The order of the low levels of FO¹⁵⁺ at R = 0.25 bohr

Two electrons move in the continuum around fixed nuclei: F and O are a distance R apart, where R = 0.25. In atomic units Ĥ = h₁ + h₂ + 1/r₁₂, with h = −∇²/2 − 9/r_F − 8/r_O. Energies omit the nuclear repulsion, 72/0.25 = 288. The point group is C∞v, of whose rotations about the z axis only multiples of 45° are used to sort the states. Levels are numbered 1¹Σ⁺, 2¹Σ⁺, … in each sector. How much of their order can be proved?

Bounds are rounded outwards (lower ones down, upper ones up). Gaps come from the printed numbers.

The states of h below −7.1 are counted by the eigenvalues above 1 of its Birman–Schwinger kernel. Expanding that in 1300 Sturmians, with a bound on the rest, shows that eigenvalue number 31 is at most 0.939, so there are only 30: 10×σ + 6×π + 3×δ + φ. Gaussian orbitals |i⟩ approximate those, and 2×π + 3×σ more allow for correlation. Bounds on their residuals prove h ≥ Σ eᵢ|i⟩⟨i| − 7.1(1 − P), where P projects on all 37. These are the main ones used below, with their radius about the centre of charge, their mean inverse distance from each kind of centre (which shows where they sit) and their e:

orbital | √⟨r²⟩ | ⟨1/r_F⟩ | ⟨1/r_O⟩ | e
1σ | 0.187 | 7.79 | 6.30 | −77.873
2σ | 0.260 | 5.88 | 6.60 | −48.631
1π | 0.385 | 3.23 | 3.16 | −30.593
3σ | 0.533 | 2.70 | 2.48 | −25.687
4σ | 0.70 | 2.14 | 2.25 | −18.459
5σ | 0.61 | 2.17 | 2.18 | −17.181

Without repulsion a configuration has its bare energy, the sum of its e. A state with an electron outside P is only known to lie above −77.873 − 7.1 = −84.973, a ceiling on every bound from these orbitals. Bazley's projection restores part of the repulsion: by Cauchy–Schwarz, 1/r₁₂ is at least the operator that is (Q r₁₂ Q)⁻¹ on a set Q of configurations and 0 elsewhere, so that replacement lowers every level. Here Q holds all 1369 products, and the true Ĥ in the same space gives upper bounds (20 s). Each gap is relative to the level's distance below the one-electron ion at −77.861.

level | leading configuration (uncertified) | its bare energy | lower | upper | gap
1¹Σ⁺ | (1σ)² over 99% | −77.873 − 77.873 = −155.746 | −150.718 | −150.292 | 0.59%
1³Σ⁺ | 1σ 2σ over 99% | −77.873 − 48.631 = −126.504 | −123.271 | −123.177 | 0.21%
2¹Σ⁺ | 1σ 2σ over 99% | −77.873 − 48.631 = −126.504 | −121.376 | −120.809 | 1.3%
1³Π | 1σ 1π over 99% | −77.873 − 30.593 = −108.466 | −105.736 | −105.648 | 0.32%
1¹Π | 1σ 1π over 99% | −77.873 − 30.593 = −108.466 | −105.302 | −105.056 | 0.90%
2³Σ⁺ | 1σ 3σ over 99% | −77.873 − 25.687 = −103.560 | −101.426 | −101.382 | 0.19%
3¹Σ⁺ | 1σ 3σ over 99% | −77.873 − 25.687 = −103.560 | −101.124 | −100.975 | 0.64%
3³Σ⁺ | 1σ 4σ over 99% | −77.873 − 18.459 = −96.332 | −94.620 | −94.558 | 0.37%
4¹Σ⁺ | 1σ 4σ 99% | −77.873 − 18.459 = −96.332 | −94.456 | −94.314 | 0.86%
5¹Σ⁺ | (2σ)² 50% | −48.631 − 48.631 = −97.262 | −93.609 | −93.390 | 1.4%
4³Σ⁺ | 1σ 5σ 99% | −77.873 − 17.181 = −95.054 | −93.142 | −93.038 | 0.69%

The same calculation puts every other level at −92.854 or above, so exactly 5·1 + 1·2 + 4·3 + 1·6 = 25 states lie lower, counting each level's spin and spatial degeneracy. The proved order is 1¹Σ⁺ < 1³Σ⁺ < 2¹Σ⁺ < 1³Π < 1¹Π < 2³Σ⁺ < 3¹Σ⁺ < 3³Σ⁺ < 4¹Σ⁺ < 5¹Σ⁺ < 4³Σ⁺. Repulsion puts 4¹Σ⁺ below 5¹Σ⁺, although 1σ 4σ starts 0.930 above (2σ)².

Separate Temple–Lehmann bounds with correlated Gaussians narrow 1¹Σ⁺ to [−150.3049875, −150.3048885], 1³Σ⁺ to [−123.183554, −123.183239], 2¹Σ⁺ to [−120.8339, −120.8327] and 1³Π to [−105.65731, −105.65540].

Where one configuration makes up at least half of both a triplet and a singlet of the same symmetry, the best of these enclosures test Hund's rule. The means are those of the pure configuration in each spin:

configuration | levels | ⟨r₁₂⟩ | ⟨1/r₁₂⟩ | singlet − triplet | lower level
1σ 2σ | 1³Σ⁺, 2¹Σ⁺ | 0.346, 0.237 | 3.32, 5.80 | [2.349339, 2.350854] | triplet
1σ 1π | 1³Π, 1¹Π | 0.415, 0.373 | 2.84, 3.50 | [0.35340, 0.60131] | triplet
1σ 3σ | 2³Σ⁺, 3¹Σ⁺ | 0.530, 0.520 | 2.19, 2.64 | [0.258, 0.451] | triplet
1σ 4σ | 3³Σ⁺, 4¹Σ⁺ | 0.676, 0.673 | 1.78, 2.03 | [0.102, 0.306] | triplet